Temple's bound by hand for the lowest Pᵉ level of charges −3, −1, +12 with masses 4, 1, 36

Particles 1, 2 and 3 have charges −3, −1, +12 and masses 4, 1, 36, and move in continuous space. With ħ = 1,
H = p₁²/8 + p₂²/2 + p₃²/72 − 36/r₁ − 12/r₂ + 3/r₁₂,
where r₁ and r₂ are measured from particle 3 and p₃ = −p₁ − p₂.
The Pᵉ sector has L = 1 and even parity. It has no s orbitals, so its continuum starts at E∞ = −583.2, the 2p energy of the pair (1, 3), whose reduced mass is 3.6. Enclose its lowest level E₁ with a single exponential, relative to the binding energy B = E∞ − E₁.

Bounds are rounded outwards (lower ones down, upper ones up). Gaps and the final percentages come from the printed numbers.

Removing the recoil. Particle 3's kinetic energy and a share of particle 1's attraction form a hydrogenic problem, with no s wave in this sector, so p₃²/72 − 3.6/r₁ ≥ −36 × 3.6²/8. That leaves an atom with a fixed centre:
H ≥ H′ = p₁²/8 + p₂²/2 − 32.4/r₁ − 12/r₂ + 3/r₁₂ − 58.32

The next level. Removing the positive term 3/r₁₂ lowers the first levels to −601.2 (2p2p), −591.2 (2p3p) and −587.7 (2p4p). On 2p2p and 2p3p, r₁₂ has the matrix D ≈ [0.41880, −0.14694; −0.14694, 1.0426], and by Cauchy–Schwarz 1/r₁₂ is at least the operator that is D⁻¹ on them and 0 elsewhere (Bazley's projection). Adding 3D⁻¹ to their energies gives [−593.664, 1.062; 1.062, −588.173], with eigenvalues −593.862 and −587.975. 2p4p and the higher states stay put, so, rounding down, E₂ ≥ −587.98. With no level in between, (H − E₁)(H + 587.98) ≥ 0, which is Temple's E₁ ≥ ⟨H⟩ − σ²/(−587.98 − ⟨H⟩) for a state with ⟨H⟩ < −587.98 and variance σ².

An uncorrelated function. Take φ = A exp(−64.8r₁ − 2.4r₂), with wⱼ = xⱼ + iyⱼ, A = w₁z₂ − z₁w₂ and θᵢ the angle at particle i:
Hφ/φ = −586.16 − 106/(15r₂) + 3/r₁₂ − 4.32 cos θ₃.
Here ⟨1/r₂⟩ = 1.2, ⟨1/r₁₂⟩ ≈ 1.1984 and ⟨cos θ₃⟩ = 0, so ⟨H⟩ ≈ −586.1600 − 8.4800 + 3.5952 = −591.0448, which rounds up to −591.044. Also ⟨1/r₁₂²⟩ ≈ 1.9123, ⟨1/r₂²⟩ = 1.92, ⟨1/(r₂r₁₂)⟩ ≈ 1.9129, ⟨cos² θ₃⟩ = 0.2 and ⟨cos θ₃/r₁₂⟩ ≈ 0.014656. The covariances of 1/r₂, 1/r₁₂ and cos θ₃ are
[0.4800, 0.4748, 0; 0.4748, 0.4761, 0.01466; 0, 0.01466, 0.2000].
Weighted by the coefficients in Hφ/φ, the diagonal gives 23.97 + 4.28 + 3.73 and the cross terms −20.51, so σ² ≈ 11.47. Subtracting 11.47/3.064 gives −594.79 ≤ E₁ ≤ −591.044.

A correlated function. Take φ = A exp(−64.8r₁ − 4r₂ − 0.4r₁₂):
Hφ/φ = −53237/90 − 34/(9r₂) + 4/r₁₂ − 6.48 cos θ₁ − 1.6 cos θ₂ − 7.2 cos θ₃.
Here ⟨1/r₂⟩ ≈ 2.19910, ⟨1/r₁₂⟩ ≈ 2.19099, ⟨cos θ₁⟩ ≈ 0.0614502, ⟨cos θ₂⟩ ≈ 0.995493 and ⟨cos θ₃⟩ ≈ 0.00614502, so ⟨H⟩ ≈ −591.52222 − 8.30771 + 8.76396 − 0.39820 − 1.59279 − 0.04424 = −593.1012, which rounds up to −593.101. The covariances of 1/r₂, 1/r₁₂, cos θ₁, cos θ₂ and cos θ₃ are
[1.6096, 1.5614, 0.048192, −0.0089041, −5.4964e-5; 1.5614, 1.5768, −5.3987e-4, −0.0087459, 0.048192; 0.048192, −5.3987e-4, 0.19951, −2.6994e-4, −0.19820; −0.0089041, −0.0087459, −2.6994e-4, 1.3676e-4, −2.7482e-4; −5.4964e-5, 0.048192, −0.19820, −2.7482e-4, 0.20006].
Weighted by the coefficients in Hφ/φ, the diagonal gives 22.9716 + 25.2288 + 8.3775 + 0.0004 + 10.3711 and the cross terms −66.0824, so σ² ≈ 0.867. Subtracting 0.867/5.121 gives −593.271 ≤ E₁ ≤ −593.101.

For scale, a separate calculation with 111 Hylleraas terms gives −593.1025908 ≤ E₁ ≤ −593.1025828, whose upper end gives B ≈ 9.90. These are several choices of exp(−αr₁ − βr₂ + γr₁₂), some tuned on a coarse grid:
choice | α, β, γ | E₁ ≤ | σ² | E₁ ≥ | gap/B
hydrogenic | 64.8, 5.8378…, 0 | −592.025 | 41.35 | −602.25 | 1.0
tuned for ⟨H⟩ at γ = 0 | 64.8, 4.4, 0 | −593.080 | 10.82 | −595.21 | 0.22
tuned for Temple at γ = 0 | 64.8, 2.4, 0 | −591.044 | 11.47 | −594.79 | 0.38
tuned for ⟨H⟩ | 64.8, 4, −0.4 | −593.101 | 0.867 | −593.271 | 0.017
tuned for Temple | 64.8, 4, −0.4 | −593.101 | 0.867 | −593.271 | 0.017
exact cusps | 64.8, 5.8378…, 1.2 | −592.7069 | 177.68 | −630.3 | 3.8

One more term, ψ = (1 + t f) A exp(−64.8r₁ − 4r₂ − 0.4r₁₂), with t chosen for the lower bound:
f | t | E₁ ≤ | σ² | E₁ ≥ | gap/B
r₁₂ | 0.022 | −593.1008 | 0.839 | −593.265 | 0.017
r₁ | 0.016 | −593.101 | 0.840 | −593.266 | 0.017
r₂² | 0.16 | −593.0826 | 0.908 | −593.261 | 0.018
The table leaves out f = r₁₂², r₁r₂ cos θ₃, (r₁ − r₂)², r₁r₂, r₂ and (r₁₂ − r₂), each of which removes under 3% of the lower bound's error. For f = r₂², in Lehmann's form, E₁ ≥ −587.98 + ‖(H + 587.98)ψ‖²/⟨ψ|H + 587.98|ψ⟩ ≈ −587.98 − (27.09 + 20.31t + 5.296t²)/(5.121 + 3.965t + 0.6391t²), which at t = 0.16 is at least −593.261.

Measured from −593.1025828, that function's upper bound is 0.20% of B higher and its lower bound 1.6% lower, against 82% without repulsion. Bazley's small matrix itself gives E₁ ≥ −593.87, which is 7.8% lower.